One electron on the bare nuclei of C₄H₅NO₂ (SMILES O=C=NC1COC1)

The 12 nuclei of C₄H₅NO₂ are fixed by this idealized Z-matrix, in bohr and degrees:
O1
C2 O1 2.2
N3 C2 2.2 O1 180
C4 N3 2.75 C2 113
C5 C4 2.9 N3 112 C2 175
O6 C5 2.75 C4 91 N3 125
C7 O6 2.75 C5 90 C4 −15
H8 C4 2.05 N3 116 C2 45
H9 C5 2.05 C4 117 N3 10
H10 C5 2.05 C4 115 N3 −120
H11 C7 2.05 C4 117 N3 −10
H12 C7 2.05 C4 115 N3 120
One nonrelativistic electron in ℝ³ has H = −½Δ − Σ Zᵢ/rᵢ in atomic units. We enclose the deepest levels of this ion, C₄H₅NO₂⁵¹⁺.

Bounds are rounded outwards (lower ones down, upper ones up). Percentages come from the printed numbers.

Near a nucleus Z, the other 11 attract by Φ + U₁ + U₂ + …, where the multipole Uₗ has the angular mean square (Mₗrˡ)²/(2l+1), so M₁ is the field. Its 1s level should be near e = −Z²/2 − Φ. Distances are shown rounded, but all sums use them unrounded.
O1: Φ = 6/2.2 + 7/4.4 + 6/6.03 + 6/8.73 + 8/9.72 + 6/7.43 + 1/6.17 + 1/9.31 + 1/9.93 + 1/7.48 + 1/7.88 ≈ 8.262, so e ≈ −40.262. The fields, 1.2 from C2, 0.36 from N3, 0.16 from C4, 0.11 from C7 and 7 more, combine to M₁ = 2.07; M₂ = 0.693 and M₃ = 0.279.
C2: Φ = 8/2.2 + 7/2.2 + 6/4.14 + 6/6.65 + 8/7.83 + 6/5.80 + 1/4.75 + 1/7.11 + 1/7.96 + 1/5.93 + 1/6.71 ≈ 12.020, so e ≈ −30.020. The fields, 1.7 from O1, 1.4 from N3, 0.35 from C4, 0.18 from C7 and 7 more, combine to M₁ = 0.727; M₂ = 1.48 and M₃ = 0.050.
N3: Φ = 8/4.4 + 6/2.2 + 6/2.75 + 6/4.68 + 8/6.16 + 6/4.67 + 1/4.09 + 1/4.93 + 1/6.14 + 1/4.90 + 1/6.12 ≈ 11.570, so e ≈ −36.070. The fields, 1.2 from C2, 0.79 from C4, 0.41 from O1, 0.28 from C7 and 7 more, combine to M₁ = 1.57; M₂ = 0.713 and M₃ = 0.341.
C4: Φ = 8/6.03 + 6/4.14 + 7/2.75 + 6/2.9 + 8/4.03 + 6/2.90 + 1/2.05 + 2×1/4.24 + 2×1/4.20 ≈ 12.879, so e ≈ −30.879. The fields, 0.93 from N3, 0.71 from C7, 0.71 from C5, 0.49 from O6 and 7 more, combine to M₁ = 1.05; M₂ = 0.406 and M₃ = 0.267.
C5: Φ = 8/8.73 + 6/6.65 + 7/4.68 + 6/2.9 + 8/2.75 + 6/3.89 + 1/4.13 + 2×1/2.05 + 1/5.12 + 1/5.53 ≈ 11.428, so e ≈ −29.428. The fields, 1.1 from O6, 0.71 from C4, 0.40 from C7, 0.32 from N3 and 7 more, combine to M₁ = 1.72; M₂ = 0.310 and M₃ = 0.250.
O6: Φ = 8/9.72 + 6/7.83 + 7/6.16 + 6/4.03 + 2×6/2.75 + 1/5.22 + 2×1/3.99 + 1/4.000 + 1/4.003 ≈ 9.771, so e ≈ −41.771. The fields, 0.79 from C5, 0.79 from C7, 0.37 from C4, 0.18 from N3 and 7 more, combine to M₁ = 1.99; M₂ = 0.384 and M₃ = 0.149.
C7: Φ = 8/7.43 + 6/5.80 + 7/4.67 + 6/2.90 + 6/3.89 + 8/2.75 + 1/4.25 + 1/5.11 + 1/5.53 + 2×1/2.05 ≈ 11.719, so e ≈ −29.719. The fields, 1.1 from O6, 0.71 from C4, 0.40 from C5, 0.32 from N3 and 7 more, combine to M₁ = 1.63; M₂ = 0.315 and M₃ = 0.248.

Cutting space into disjoint balls and their exterior, with Neumann conditions, lowers every level. For a nucleus alone in a ball of radius d, the slopes of hydrogen's regular s and p solutions at Zd give floors, in units of Z²: O (d = 0.9) has its first two levels above −0.501×64 and −0.167×64; N (d = 0.8) has its first two levels above −0.503×49 and −0.181×49; C (d = 0.9) has its first two levels above −0.504×36 and −0.183×36; H (d = 0.6) has no level under −2.557. In C4's ball the others attract by at most Σ Z/(distance − 0.9) ≈ 8/5.13 + 6/3.24 + 7/1.85 + 6/2 + 8/3.13 + 6/2.000 + 1/1.15 + 2×1/3.34 + 2×1/3.30, which rounds up to 17.9. The exterior's potential is harmonic, so it is lowest on some ball's surface. For each ball, here are that attraction, the floors under its first two levels, and the floor under the potential on its surface.
ball | others | first | second | surface
O1 | 11.1 | −43.2 | −21.8 | −20.0
C2 | 17.8 | −36.0 | −24.4 | −24.5
N3 | 15.4 | −40.1 | −24.3 | −24.2
C4 | 17.9 | −36.1 | −24.5 | −24.6
C5 | 15.8 | −34.0 | −22.4 | −22.5
O6 | 13.1 | −45.2 | −23.8 | −22.0
C7 | 16.2 | −34.4 | −22.8 | −22.9
H8 (the worst H) | 15.0 | −17.6 | – | −16.7
So at most 7 levels lie under ρ = −24.6, set by C4's surface, and the ground energy is at least −45.2, against −1352 for the united atom.

With that count, Temple's lower bound lies about σ²/(−24.6 − e) under the energy of a trial function with variance σ². A plain 1s has σ² ≈ M₁²/Z² + 9M₂²/2Z⁴ + 45M₃²/Z⁶. The factor 1 + Σ Uₗ(1/(lZ²) + r/((l+1)Z)), over l ≤ L, cancels those multipoles and gains about 9M₁²/4Z⁴ + 15M₂²/2Z⁶ + 525M₃²/8Z⁸.
O1: σ² ≈ 2.07²/64 + 0.693²/910 + 0.279²/5825 ≈ 0.067, and with every remainder bounded it is at most 0.068, costing 0.068/15.7 = 0.0043. Polarizing gains 0.0024 + 1.4×10⁻⁵ + 3.0×10⁻⁷, and leaves σ² ≤ 0.00079, 6.7×10⁻⁵, 4.7×10⁻⁵ for L = 1, 2, 3.
C2: σ² ≈ 0.727²/36 + 1.48²/288 + 0.050²/1037 ≈ 0.022, and with every remainder bounded it is at most 0.024, costing 0.024/5.42 = 0.0044. Polarizing gains 0.00092 + 0.00035 + 9.8×10⁻⁸, and leaves σ² ≤ 0.0083, 0.00019, 0.00019 for L = 1, 2, 3.
N3: σ² ≈ 1.57²/49 + 0.713²/534 + 0.341²/2614 ≈ 0.051, and with every remainder bounded it is at most 0.052, costing 0.052/11.5 = 0.0045. Polarizing gains 0.0023 + 3.2×10⁻⁵ + 1.3×10⁻⁶, and leaves σ² ≤ 0.0011, 0.00011, 4.9×10⁻⁵ for L = 1, 2, 3.
C4: σ² ≈ 1.05²/36 + 0.406²/288 + 0.267²/1037 ≈ 0.031, and with every remainder bounded it is at most 0.032, costing 0.032/6.28 = 0.0051. Polarizing gains 0.0019 + 2.6×10⁻⁵ + 2.8×10⁻⁶, and leaves σ² ≤ 0.00066, 0.00013, 4.0×10⁻⁵ for L = 1, 2, 3.
C5: σ² ≈ 1.72²/36 + 0.310²/288 + 0.250²/1037 ≈ 0.083, and with every remainder bounded it is at most 0.084, costing 0.084/4.83 = 0.017. Polarizing gains 0.0051 + 1.5×10⁻⁵ + 2.4×10⁻⁶, and leaves σ² ≤ 0.00091, 0.00031, 0.00024 for L = 1, 2, 3.
O6: σ² ≈ 1.99²/64 + 0.384²/910 + 0.149²/5825 ≈ 0.062, and with every remainder bounded it is at most 0.063, costing 0.063/17.2 = 0.0037. Polarizing gains 0.0022 + 4.2×10⁻⁶ + 8.7×10⁻⁸, and leaves σ² ≤ 0.00028, 4.0×10⁻⁵, 3.6×10⁻⁵ for L = 1, 2, 3.
C7: σ² ≈ 1.63²/36 + 0.315²/288 + 0.248²/1037 ≈ 0.074, and with every remainder bounded it is at most 0.075, costing 0.075/5.12 = 0.015. Polarizing gains 0.0046 + 1.6×10⁻⁵ + 2.4×10⁻⁶, and leaves σ² ≤ 0.00081, 0.00027, 0.00020 for L = 1, 2, 3.

Lehmann's method treats the 7 functions together: if (H−λ)(H−ρ) is negative on the span of m of them, m levels lie between λ and ρ. Terms between sites are bounded by Cauchy–Schwarz. This and Ritz's upper bounds take 1.0 s of interval arithmetic. The table has each level's enclosure without polarization, its widths before rounding as L grows, and the best enclosure.
level | near | L=0 | widths at L=1, 2, 3 | best | width/Φ
1 | O6 | [−41.7743, −41.7705] | 2×10⁻⁵, 2×10⁻⁶, 2×10⁻⁶ | [−41.772760, −41.772757] | 3×10⁻⁵%
2 | O1 | [−40.2659, −40.2615] | 5×10⁻⁵, 4×10⁻⁶, 3×10⁻⁶ | [−40.263932, −40.263928] | 5×10⁻⁵%
3 | N3 | [−36.0749, −36.0703] | 9×10⁻⁵, 9×10⁻⁶, 4×10⁻⁶ | [−36.072742, −36.072738] | 3×10⁻⁵%
4 | C4 | [−30.8845, −30.8793] | 0.0001, 2×10⁻⁵, 6×10⁻⁶ | [−30.881303, −30.881296] | 5×10⁻⁵%
5 | C2 | [−30.0244, −30.0200] | 0.002, 4×10⁻⁵, 4×10⁻⁵ | [−30.02136, −30.02131] | 0.0004%
6 | C7 | [−29.734, −29.718] | 0.0002, 5×10⁻⁵, 3×10⁻⁵ | [−29.72330, −29.72325] | 0.0004%
7 | C5 | [−29.446, −29.427] | 0.0002, 6×10⁻⁵, 4×10⁻⁵ | [−29.43294, −29.43289] | 0.0004%

The O levels spread over at least 1.50, from O6 up to O1. The C levels spread over at least 1.44, from C4 up to C5. To more digits C5's e is in [−29.4276983, −29.4276982], so level 7 lies between 0.00519 and 0.00525 below it. The balls' −45.2 was 8.2% too low.